A donor in a prolate valley and a magnetic field

The masses along x, y and z are 1, 1 and 5. In effective atomic units H = ½(p_x + A_x)² + ½(p_y + A_y)² + 0.1p_z² − 1/r, with A = ½(−y, x, 0) for a field B = 1. Enclose E, the lowest level with L_z = m = −1 and even parity under z → −z, in the 3D continuum.

Bounds are rounded outwards (lower ones down, upper ones up). Gaps and percentages come from the printed numbers.

Without the attraction the spectrum starts at E₀ = 0.5, the lowest Landau level.

Lowering every inverse mass to 0.2 and dropping the harmonic term leaves a Coulomb level with n = 2, so E ≥ −1/(2·0.2·2²) − 0.5 ≥ −1.1250. The kinetic energy contains 0.1(p_x² + p_y² + p_z²) and 0.4(p_x² + p_y²). Each can take part of the charge, as a Coulomb problem in 3 and 2 dimensions with n ≥ 2 and 3/2. Shares in the ratio 0.8 : 1.8 give E ≥ −1/5.2 − 0.5 ≥ −0.6924. From above, the trial function r e^(−λr) with nℓ = 2p has ⟨H⟩ = 0.42λ² − 0.5λ − 0.5 + 0.75/λ², and λ = 1.3 gives E ≤ 0.0036.

To prove E ≥ ε, show that H − ε has no negative eigenvalue. For a share t of the kinetic energy, write H − ε = [t(p² + λ²)/2 − 1/r] + W. The bracket is diagonal in the Sturmians, which are Coulomb functions with the common exponent λ and ⟨1/r⟩ = 1. Its entries are tλn − 1, with n = radial nodes + ℓ + 1, so only the first few are negative. W is a sum of squares ‖Xψ‖². Projecting each Xψ on a few Sturmians can only lower it, and leaves a finite matrix (Bazley–Fox).

Take t = 0.2, λ = 1.95 and ε = −0.0803, so that W = 0.4|p_x − ip_y − ½i(x − iy)|² + 0.025(x² + y²) + 0.00005 in this sector, where |X|² means X†X. Drop the last term, which is positive. Let c₁ to c₈ be ψ's coefficients on (nℓ) = 2p, 3p, 4p, 4f, 5p, 5f, 6p, 6f. The bracket is nonnegative on all others, and on these it gives
  −0.22c₁² + 0.17c₂² + 0.56c₃² + 0.56c₄² + 0.95c₅² + 0.95c₆² + 1.34c₇² + 1.34c₈².
Projected on n ≤ 4, the term in |p_x − ip_y − ½i(x − iy)|² adds
  0.5299(c₁ + 1.157c₂ − 0.1747c₃ + 0.6967c₄ − 0.7907c₅ + 0.4437c₆ + 0.1309c₇ − 0.08567c₈)²
  + 0.04408(c₂ + 5.363c₃ − 1.551c₄ − 5.201c₅ + 3.125c₆ + 0.7269c₇ − 0.4759c₈)².
The term in x² + y² adds
  0.04046(c₁ − (3/2)c₂ + (3√10/10)c₃ − (2√15/15)c₄ − (√5/10)c₅ + (√30/30)c₆)²
  + 0.07080(c₂ − (3√10/5)c₃ + (8√15/105)c₄ + (3√5/5)c₅ − 0.5738c₆ − (2√35/35)c₇ + (2√15/35)c₈)²
  + 0.03709(c₃ − (25√2/22)c₅ + (2√14/11)c₇)²
  + 0.04239(c₄ − (29√2/44)c₆ + (3/11)c₈)²
  + 0.005364(c₅ − (2√7/7)c₇)²
  + 0.02483(c₆ − (√2/3)c₈)².
The sum has the diagonal 0.350, 1.09, 2.17, 0.983, 2.70, 1.57, 1.40, 1.37. Eliminating c₈ down to c₁ gives the pivots 1.37, 1.40, 1.55, 2.08, 0.975, 1.19, 0.693, 0.027. With no negative pivots, E ≥ −0.0803.

Now every square is projected on n ≤ N + 1. The upper bound is Rayleigh–Ritz's on n ≤ N, with its own λ, and both are checked in interval arithmetic.
N | functions | λ | t | lower | upper | gap/binding | seconds, given λ
2 | 1 | 2.2 | 0.169 | −0.079 | 0.004 | 0.15 | 0.08
3 | 2 | 2.1 | 0.17 | −0.0651 | −0.039 | 0.047 | 0.07
4 | 4 | 2.8 | 0.11 | −0.0587 | −0.0533 | 0.0097 | 0.07
6 | 9 | 2.8 | 0.11 | −0.05765 | −0.05698 | 0.0012 | 0.07
8 | 16 | 4 | 0.061 | −0.057509 | −0.057475 | 6.1e-5 | 0.07
11 | 30 | 4 | 0.061 | −0.0574986 | −0.0574957 | 5.2e-6 | 0.08
15 | 56 | 5 | 0.041 | −0.05749680 | −0.05749658 | 3.9e-7 | 0.08
The binding energy obeys 0.55749658 ≤ E₀ − E ≤ 0.55749680, and relative gaps use its lower end. The earlier lower bounds fall short of the best upper one by 191% (heaviest mass), 114% (split charge) and 4.1% (the worked projection).

At N = 8 and ε = −0.057509, W = 0.4695|p_x − ip_y − ½i(x − iy)|² + 0.007625(x² + y²) + 0.0695p_z² + 0.008509. Without the term in |p_x − ip_y − ½i(x − iy)|², the bound is −1.2; without x² + y², the bound is −0.082; without p_z², the bound is −0.110.

Keeping only the lowest angular momenta (up to max ℓ + 1 in the projections), at N = 8 and the same λ, with t searched afresh:
max ℓ | its weight in ψ at N = 15 (uncertified) | lower | upper
1 | 0.9829 | −0.073 | −0.0497
3 | 0.0163 | −0.05795 | −0.05671
5 | 6.9e-4 | −0.057530 | −0.057423

The best Ritz function's moments (uncertified), with the first trial's in brackets, are ⟨1/r⟩ ≈ 0.655 (0.650), ⟨x² + y²⟩ ≈ 3.08 (3.55), ⟨z²⟩ ≈ 0.509 (0.888), ⟨p_x² + p_y²⟩ ≈ 1.32 (1.35) and ⟨p_z²⟩ ≈ 0.517 (0.338).

Other levels, bounded the same way:
sector | level | lower | upper | level − E ≥ | ≤
m = 0, even in z | 1 | −0.67653 | −0.67642 | −0.61904 | −0.61892
m = 0, odd in z | 1 | −0.04810 | −0.04808 | 0.00939 | 0.00942
m = −1, odd in z | 1 | 0.13325 | 0.13327 | 0.19074 | 0.19077

Varying B:
B | E₀ | binding at least | at most
0.3 | 0.15 | 0.34711 | 0.34713
0.7 | 0.35 | 0.48196 | 0.48197
1 | 0.5 | 0.55749 | 0.55750
1.4 | 0.7 | 0.64117 | 0.64118